Temple's bound for H₁₂¹¹⁺ as a hexagonal prism

Nuclei 1–6 (charge 1) are at height z = 0.4, 1 from the z axis, at azimuths 0°, 60°, …, 300°; nuclei 7–12 (charge 1) are at height z = −0.4, 1 from the z axis, at azimuths 0°, 60°, …, 300°. They are held fixed. An electron in ℝ³, at distances r₁, …, r₁₂ from them, has H = −½Δ − 1/r₁ − … − 1/r₁₂ in atomic units. We enclose its ground energy E from a trial function's mean ⟨H⟩ and variance σ².

Bounds are rounded outwards (lower ones down, upper ones up), and gaps come from the printed numbers. Each basis's ⟨H⟩ and Eckart's numerator are rounded up, and ρ and Eckart's denominator down.

The point group D₆h makes all 12 sites equivalent. The distances, which the sums use unrounded, are
site | to 1–12 | others' charge/distance, summed | ⟨H⟩ in its 1s orbital
1 | 0.8, 1 (×2), 1.28 (×2), 1.73 (×2), 1.91 (×2), 2, 2.15 | 7.98 | −7.00

The ground state has no node, so the group leaves it unchanged, and all trial functions below are invariant too. If ρ is at most the next level of that symmetry, then ⟨(H−E)(H−ρ)⟩ ≥ 0, so E ≥ ⟨H⟩ − σ²/(ρ − ⟨H⟩) once ⟨H⟩ < ρ. Birman–Schwinger with N Sturmian shells on each of the 12 sites and a bounded tail certifies these floors under the first three such levels:
N | lowest | second | third | time
2 | −12.1 | −9.43 | −9.10 | 40 ms
4 | −9.64 | −6.16 | −5.37 | 30 ms
6 | −9.55 | −5.92 | −5.19 | 40 ms
8 | −9.54 | −5.91 | −5.17 | 70 ms
12 | −9.54 | −5.90 | −5.17 | 0.4 s
19 | −9.532 | −5.896 | −5.165 | 7.6 s
So take ρ = −5.9.

As a first trial function u, add up
10e^(−1.5rᵢ²) + 4e^(−10rᵢ²) for i = 1–12.
With T = −½Δ and V = T − H, normalized u has ⟨T⟩ = 1.15, ⟨V⟩ = 10.33, ‖Tu‖² = 3.65, 2⟨Tu,Vu⟩ = 28.64 and ⟨V²⟩ = 111.56. So ⟨H⟩ is in [−9.19, −9.18] and σ² = ‖Hu‖² − ⟨H⟩² ≈ 3.65 − 28.64 + 111.56 − 84.33, from unrounded integrals, is at most 2.24, which gives E ≥ −9.19 − 2.24/3.28 ≥ −9.88.

Now give each site Gaussians with exponents 0.08×2.5ʲ, j = 0–31 for s, 1–10 for p, 1–6 for d and 2–4 for f, and keep their combinations of that symmetry; the interval integrals take 32 s. Temple uses the Ritz vector, and Lehmann's bound is Temple's maximized over the basis, which grows in j or in angular momentum, whichever gives the smaller σ². The split is the percentage of σ² within 0.06 of a site, from 0.06 to 0.6, and beyond 0.6 (uncertified).
basis | size | ⟨H⟩ | σ² ≤ | split | Temple | Lehmann | its gap/(−E)
s, j≤3 | 4 | −9.159 | 3.13 | 21/45/34 | −10.12 | −10.03 | 9.1%
sp, j≤3 | 10 | −9.482 | 1.53 | 37/52/11 | −9.91 | −9.85 | 3.9%
sp, j≤6 | 19 | −9.517 | 0.713 | 70/17/13 | −9.72 | −9.70 | 1.9%
sp, j≤10 | 31 | −9.5193 | 0.245 | 44/18/38 | −9.587 | −9.568 | 0.51%
spd, j≤10 | 49 | −9.5310 | 0.104 | 96/2/2 | −9.560 | −9.552 | 0.22%
spd, j≤15 | 54 | −9.53107 | 0.0135 | 75/8/17 | −9.5348 | −9.5346 | 0.037%
spd, j≤20 | 59 | −9.531075 | 0.00463 | 29/23/48 | −9.53236 | −9.53187 | 0.0083%
spdf, j≤20 | 71 | −9.531224 | 0.00121 | 89/6/5 | −9.53156 | −9.53154 | 0.0033%
spdf, j≤25 | 76 | −9.5312245 | 0.000260 | 48/28/24 | −9.531297 | −9.531284 | 0.00062%
spdf, j≤31 | 82 | −9.5312245 | 0.000165 | 18/45/37 | −9.531270 | −9.531257 | 0.00034%
In the last row Temple's bound is 0.000165/3.63 ≈ 4.5×10⁻⁵ under ⟨H⟩, and beats the Sturmian floor −9.532.

Raising the top exponent from 763 to 74506 divides σ² by 7.7 and lifts Temple's bound by 0.025, while the unrounded ⟨H⟩ moves by 5×10⁻⁶.

Leaving out some of the 82 functions moves the two unrounded bounds as follows:
left out | ⟨H⟩ rises by | Lehmann falls by
j>10 | 5.0×10⁻⁶ | 0.012
exponents up to 0.2 | 1.8×10⁻⁶ | 6.6×10⁻⁶
p | 0.0028 | 0.011
d | 0.0021 | 0.0025
f | 0.00015 | 0.00029

With ρ = −9.43 from N = 2, Temple's last gap would be 0.0016 in place of 4.5×10⁻⁵. Ignoring symmetry, ρ couldn't exceed the first excited level, about −8.18 (uncertified), which would widen the gap at least 2.6-fold. Lehmann's method with two levels under ρ = −5.17 gives E ≥ −9.531251. Its floor for the second level of this symmetry is no better than the Sturmian one, which, with the second Ritz value, puts that level in [−5.89600, −5.89524], which is [3.63522, 3.63602] above E. By Eckart's inequality, at most (⟨H⟩ − E)/(ρ − E) ≤ 2.7×10⁻⁵/3.63 ≤ 7.5×10⁻⁶ of the last Ritz vector's squared norm lies outside the true state. Altogether −9.531251 ≤ E ≤ −9.5312245.